The mixture A₃B₂C in a one-dimensional trap, with Gaussian forces

Three bosons A of mass 3, two bosons B of mass 2 and one particle C of mass 1 move in ℝ, each with p²/2m + ½mx² (ħ = ω = 1). A pair at distance r has V = −4 exp(−r²) for AA, V = 2 exp(−r²) for AB, V = −4 exp(−r²) for AC, V = 2 exp(−r²) for BB and V = −4 exp(−r²) for BC. E is the ground-state energy.

Bounds, including those on the pairs' levels, are rounded outwards (lower ones down, upper ones up). The gap and percentages come from the printed numbers.

The total mass is 9 + 4 + 1 = 14. Post's identity makes H − 1/2 a sum of pair terms ½wp² + ½kr² + V, with k = mm′/14 and w = (m + m′)²/(14mm′). Bazley's projection certifies their levels.
pair | number | k | w | √(wk) | first order | level ≥
AA | 3 | 9/14 | 2/7 | 0.4286 | 0.2143 − 3.0984 | −3.2635
AB | 6 | 3/7 | 25/84 | 0.3571 | 0.1786 + 1.4771 | 1.0397
AC | 3 | 3/14 | 8/21 | 0.2857 | 0.1429 − 2.6186 | −3.1851
BB | 1 | 2/7 | 2/7 | 0.2857 | 0.1429 + 1.4142 | 0.8251
BC | 2 | 1/7 | 9/28 | 0.21429 | 0.1071 − 2.5298 | −3.2505
So E ≥ 0.5 − 3 × 3.2635 + 6 × 1.0397 − 3 × 3.1851 + 0.8251 − 2 × 3.2505 = −18.2835.

The internal kinetic energy of A₃ and B₂ can be reshared, since any normalized mix of pᵢ − P/N, pⱼ − P′/N′ and two species' relative momentum is conjugate to r, with P and P′ their total momenta. A share s from N bosons of total mass M gives like pairs w = 4s/M, and n unlike pairs √w = Σ√(s(N − 1)²/Mn) + √((M + M′)²/14MM′n). A gives 0.7 (was 9/14) to AA, 0.1 (was 2/7) to AB and 0.2 (was 1/14) to AC; B gives 0.35 (was 9/14) to AB, 0.2 (was 2/7) to BB and 0.45 (was 1/14) to BC (0.56 s to optimize).
pair | w, rounded down | √(wk) | first order | level ≥
AA | 0.7 × 4/9 ≥ 0.31111 | 0.4472 | 0.2236 − 3.0718 | −3.2337
AB | [√(0.1 × 2/27) + √(0.35 × 1/24) + √(169/3024)]² ≥ 0.19645 | 0.2902 | 0.1451 + 1.5444 | 0.9812
AC | [√(0.2 × 4/27) + √(50/189)]² ≥ 0.47125 | 0.3178 | 0.1589 − 2.5385 | −3.1023
BB | 0.2 × 1 ≥ 0.20000 | 0.2390 | 0.1195 + 1.4758 | 0.7789
BC | [√(0.45 × 1/8) + √(25/112)]² ≥ 0.50356 | 0.2682 | 0.1341 − 2.3581 | −3.0805
Now E ≥ 0.5 − 3 × 3.2337 + 6 × 0.9812 − 3 × 3.1023 + 0.7789 − 2 × 3.0805 = −18.0029.

From above take exp(−½Σar²), with a = 2.4 for AA, 0.068 for AB, 1.1 for AC, 0.0035 for BB and 0.49 for BC. A pair has ⟨r²⟩ = (1/2)R and ⟨exp(−r²)⟩ = (1 + R)^(−1/2), where R is its resistance in a network of conductances a. Modes within A have stiffness 3 × 2.4 + 2 × 0.068 + 1 × 1.1 = 8.436 and within B have stiffness 3 × 0.068 + 2 × 0.0035 + 1 × 0.49 = 0.701. Energies are rounded up.
pair | R | (1/4)a(1/m + 1/m′) | (1/4)kR | ⟨V⟩ | all such pairs
AA | 2/8.436 ≈ 0.2371 | 0.4000 | 0.0382 | −3.5963 | −9.4743
AB | (2/3)/8.436 + (1/2)/0.701 + 1/1.1636 ≈ 1.652 | 0.0142 | 0.1770 | 1.2282 | 8.5164
AC | (2/3)/8.436 + 1/3.588 ≈ 0.3577 | 0.3667 | 0.0192 | −3.4328 | −9.1407
BB | 2/0.701 ≈ 2.853 | 0.0009 | 0.2038 | 1.0189 | 1.2236
BC | (1/2)/0.701 + 1/1.3431 ≈ 1.4578 | 0.1838 | 0.0521 | −2.5514 | −4.6310
With the centre of mass, E ≤ −13.0060.

So −18.0029 ≤ E ≤ −13.0060. The gap 4.9969 is 14% of the trial state's Σ|⟨V⟩| = 34.6, and resharing closed 5% of Post's. Gaussians of the unrounded widths overshoot the reshared levels by totals of 0.0110 for AA, 2.7224 for AB, 0.0541 for AC, 0.4613 for BB and 1.3351 for BC, leaving 0.4130 for the trial state's extra kinetic energy and rounding. Attraction wins, as E is below the free 3. Without the trap this state has internal energy −15.048 or less, so some of the atoms bind by themselves.

Changing only AB gives:
V for AB | A's share to AB | Post | reshared | upper
−2 exp(−r²) | 0.2 | −33.375 | −33.226 | −32.062
exp(−r²) | 0.038 | −19.851 | −19.320 | −17.080
4 exp(−r²) | 0.14 | −17.010 | −16.809 | −6.809